Exactly solvable pieces for the spin-3/2 Heisenberg model on a 1/6-depleted kagome lattice, J = (1, −3/4, −1/4, 1)

Spins 3/2 sit on an infinite kagome lattice with 1/6 of its sites removed. Its 2D cell has ten sites (A1, A2, B1, B2, C1 to C4, D1, D2), and B2(−1,0) is B2 shifted by (−1,0) cells. Each cell's 16 bonds form four symmetry classes:
class 1, J₁ = 1: A1–C1, A1–C3, A2–C2, A2–C4 (making three-site paths)
class 2, J₂ = −3/4: A1–B1, A1–B2, A2–B1, A2–B2(−1,0) (making chains)
class 3, J₃ = −1/4: C1–D1, C2–D1(0,1), C3–D2, C4–D2(−1,1) (making three-site paths)
class 4, J₄ = 1: B1–C1, B1–C2, B2–C3, B2–C4(1,0) (making three-site paths)
H = Σ J Sᵢ·Sⱼ counts each bond once, with ħ = 1. Bound the ground-state energy per site, e.

Decimal bounds are rounded outwards (lower ones down, upper ones up). Gaps and percentages come from the printed numbers.

Let cₖ be the mean of ⟨S·S⟩ over class k. The classes have 2/5, 2/5, 2/5 and 2/5 bonds per site, so e = (2/5)c₁ − (3/10)c₂ − (1/10)c₃ + (2/5)c₄. An operator inequality on a small piece, averaged over its symmetry copies, constrains c₁, c₂, c₃ and c₄ in any state. Minimizing e under such constraints gives a lower bound. A piece's sites are numbered as listed, and a sum of spins shares its letter with its quantum number.

Single bonds allow −15/4 ≤ c₁, c₂, c₃, c₄ ≤ 9/4, so e ≥ −39/10, with the optimum c = (−15/4, 9/4, 9/4, −15/4).

Stars.
(a) On the two-arm star {A1, C1, C3}, K = S₂+S₃ and T = S₁+K give S₁·K = (1/2)T(T+1) − (1/2)K(K+1) − 15/8, with minimum −6 at (K, T) = (3, 3/2) (next −9/2 at (2, 1/2), then −7/2 at (3, 5/2)). Its two bonds of class 1 give 2c₁ ≥ −6, which the last optimum's −15/2 violates.
(b) The two-arm star {B1, C1, C2} has the levels of (a). Its two bonds of class 4 give 2c₄ ≥ −6, which the last optimum's −15/2 violates.
By c₂ ≤ 9/4, c₃ ≤ 9/4, (a) and (b), e = (3/10)(−c₂) + (1/10)(−c₃) + (1/5)(2c₁) + (1/5)(2c₄) ≥ −27/40 − 9/40 − 6/5 − 6/5 = −33/10, now at c = (−3, 9/4, 9/4, −3).

Simplices gain nothing, as c = (−3, 9/4, 9/4, −3) still satisfies the one inequality kept for these pieces: c₁ + c₂ + c₄ ≥ −21/4, from equal weights on the triangle {A1, B1, C1}.

Pieces with weighted inner bonds.
(c) On the triangle {C1, A1, B1}, K = S₂+S₃ and T = S₁+K give 2S₁·K + S₂·S₃ = T(T+1) − (1/2)K(K+1) − 15/2, with minimum −39/4 at (K, T) = (2, 1/2) and (3, 3/2) (next −31/4 at (1, 1/2), then −27/4 at (2, 3/2)). Its bonds 1–2 (class 1), 2–3 (class 2) and 1–3 (class 4), counted with their weights, give 2c₁ + c₂ + 2c₄ ≥ −39/4, which the last optimum's −39/4 just meets.
They gain nothing, as c = (−3, 9/4, 9/4, −3) still satisfies all 49 inequalities kept for these pieces. The others aren't listed here.

Trial states give upper bounds.
Put C1, C2, C3, C4, D1 and D2 down and A1, A2, B1 and B2 up in every cell. Then 4 of 4, 0 of 4, 0 of 4 and 4 of 4 bonds are antiparallel, so c = (−9/4, 9/4, 9/4, −9/4) and e ≤ −27/10 = −2.7.
On each antiparallel bond, with i up and j down, now apply exp(−2iθ SˣᵢSʸⱼ), and write s = sin θ, u = cos θ. These gates commute, and a partner of spin S shortens a site's mean spin by u^(2S). Summing 2S over a site's partners gives m = 6 (A1, A2, B1, B2, C1, C2, C3, C4) and 0 (D1, D2). With g = uᵐ⁻¹, a gated bond's ⟨S·S⟩ is multiplied by gᵢgⱼ + s(gᵢ + gⱼ), and any other's by u^(2S) for each partner that its ends don't share:
  c₁ = −(9/4)u¹⁰ − (9/2)su⁵
  c₂ = (9/4)u⁶
  c₃ = (9/4)u⁶
  c₄ = −(9/4)u¹⁰ − (9/2)su⁵
At s = 0.14, c ≈ (−2.63756, 2.12028, 2.12028, −2.63756) and e ≤ −2.9581.

Each row keeps the pieces above it, except in the last column. Gaps run from the exact fractions above to the −2.9581 of the gated state, relative to its magnitude.
pieces added | inequalities kept for these pieces (the strongest for each left side) | e ≥ | gap | e ≥ from these and single bonds
single bonds | 8 | −3.9000 | 32% | −3.9000
stars | 14 | −3.3000 | 12% | −3.3000
simplices | 1 | −3.3000 | 12% | −3.9000
pieces with weighted inner bonds | 49 | −3.3000 | 12% | −3.3000
The last column also rests on:
  for pieces with weighted inner bonds, e = (1/2)(−c₂) + (1/10)(−c₃) + (1/5)(2c₁ + c₂ + 2c₄) ≥ −9/8 − 9/40 − 39/20 = −33/10
Of the inequalities kept in all rows together, 60 aren't printed above, as no bound in the table needs them.

So −3.3000 ≤ e ≤ −2.9581. The gated state leaves slack 0.1297 in c₂ ≤ 9/4, 0.1297 in c₃ ≤ 9/4, 0.7249 in (a) and 0.7249 in (b). Multiplied by 3/10, 1/10, 1/5 and 1/5, that is 11.4%, 3.8%, 42.4% and 42.4% of the gap of 0.3419. With e ≤ −2.9581, single bonds and the lettered inequalities force −3.000 ≤ c₁ ≤ −2.145; c₂ ≥ 1.566; c₃ ≥ −1.169; −3.000 ≤ c₄ ≤ −2.145.